A strict-correlation bound on the ground state of three electrons hopping on 8 sites of a honeycomb lattice

A finite lattice model has three spin-polarized electrons, at most one per site. Along two unit vectors at 60°, the sites are A (1,0), B (1,1), C (2,1), D (0,2), E (2,2), F (3,2), G (0,3), H (1,3):

  A
   B C
  D   E F
   G H

The Coulomb pair energy 60/r is rounded to w = 60, 35, 30, 23, 20, 17 at squared distances r² = 1, 3, 4, 7, 9, 12. A trap 3r² around C gives the rounded site energies v = A 9, B 3, C 0, D 9, E 3, F 9, G 12, H 9. With n_i counting the particles on site i, the Hamiltonian is Ĥ = T + Σ v_i n_i + W, where W is the total repulsion and T hops with amplitude −t = −10 along the bonds AB, BC, BD, CE, DG, EF, EH, GH. E₀ is its lowest eigenvalue.

Bounds are rounded outwards (lower ones down, upper ones up). Gaps come from the printed numbers.

The pair energies are
   B  C  D  E  F  G  H
A 60 35 35 23 17 23 20
B    60 60 35 23 35 30
C       35 60 35 30 35
D          30 20 60 35
E             60 35 60
F                23 35
G                   60

Upper bounds. Without hopping, the best configuration (list of occupied sites) is AFG, with repulsion 17 + 23 + 23 = 63 and site energy 30, so E₀ ≤ 93. A trial vector from diagonalizing 56 states gives E₀ ≤ 67.70, with ⟨n⟩ = A 0.70, B 0.26, C 0.08, D 0.21, E 0.26, F 0.70, G 0.60, H 0.21 (rounding makes them total 3.02). Gaps are relative to the 25.30 that hopping gains.

Lower bounds. For any potential u, Ĥ = (T + Σ (v_i + u_i) n_i) + (W − Σ u_i n_i). The first part describes free fermions, and is at least the sum of its lowest filled levels, which are rounded down here. The second is classical, and is at least its minimum over the 56 configurations.
1. Take u = 0. The filled levels sum to −17.40 − 8.46 − 2.96 = −28.82. The classical minimum is 63, at AFG. So E₀ ≥ 34.18 (gap 132%).
2. Take u = −v, which leaves bare hopping. The filled levels sum to −21.76 − 14.15 − 11.27 = −47.18. The classical minimum is 63 + 30 = 93, at AFG. So E₀ ≥ 45.82 (gap 86%).
3. Take the mean field of the trial occupations, Σ_{j≠i} w_ij ⟨n_j⟩, rounded and shifted: u = (0, 50, 51, 46, 50, 0, 16, 46). The filled levels sum to 6.46 + 6.73 + 21.44 = 34.63. The classical minimum is 105 − 143 = −38, at CDH. So E₀ ≥ −3.37 (gap 281%).
4. Maximize over u, which is Kohn–Sham theory with the strictly correlated functional, and round: u = (0, 18, 20, 13, 18, 0, 6, 13). The filled levels sum to −2.82 + 1.91 + 6.66 = 5.75. The classical minimum is 90 − 33 = 57, at ACH (tied with ADE, AEG, AFG, BFG, BFH and CDF). So E₀ ≥ 62.75 (gap 20%).

Before u is rounded, mixtures of the free ground states and of the classical minima share one density, A 0.58, B 0.34, C 0.16, D 0.25, E 0.34, F 0.58, G 0.50, H 0.25 (uncertified). The determinant of the filled levels is itself a trial state, with energy at most 70.9. The gap of 4.95 has two sources: the trial vector lies 1.87 above step 4's sum of levels and 3.08 above its classical minimum. Eight of the vector's likeliest configurations are
configuration | repulsion W | Σu | W − Σu above its minimum | probability
AFG | 17 + 23 + 23 = 63 | 6 | 0 | 0.264
AEG | 23 + 23 + 35 = 81 | 24 | 0 | 0.118
BFG | 23 + 35 + 23 = 81 | 24 | 0 | 0.118
ADF | 35 + 17 + 20 = 72 | 13 | 2 | 0.094
AFH | 17 + 20 + 35 = 72 | 13 | 2 | 0.094
ADE | 35 + 23 + 30 = 88 | 31 | 0 | 0.051
BFH | 23 + 30 + 35 = 88 | 31 | 0 | 0.051
BEG | 35 + 35 + 35 = 105 | 42 | 6 | 0.037

Changing the hopping, with u optimized anew and each gap relative to that hopping's gain:
t | E₀ ≥, with u = 0 | E₀ ≥, best u | E₀ ≤ | gap
1 | 68.3 | 92.4753 | 92.5170 | 8.6%
3 | 63.8 | 88.67 | 89.33 | 18%
10 | 34.1 | 62.75 | 67.70 | 20%
30 | −59.4 | −27.27 | −17.78 | 8.6%
100 | −389.2 | −355.73 | −343.99 | 2.7%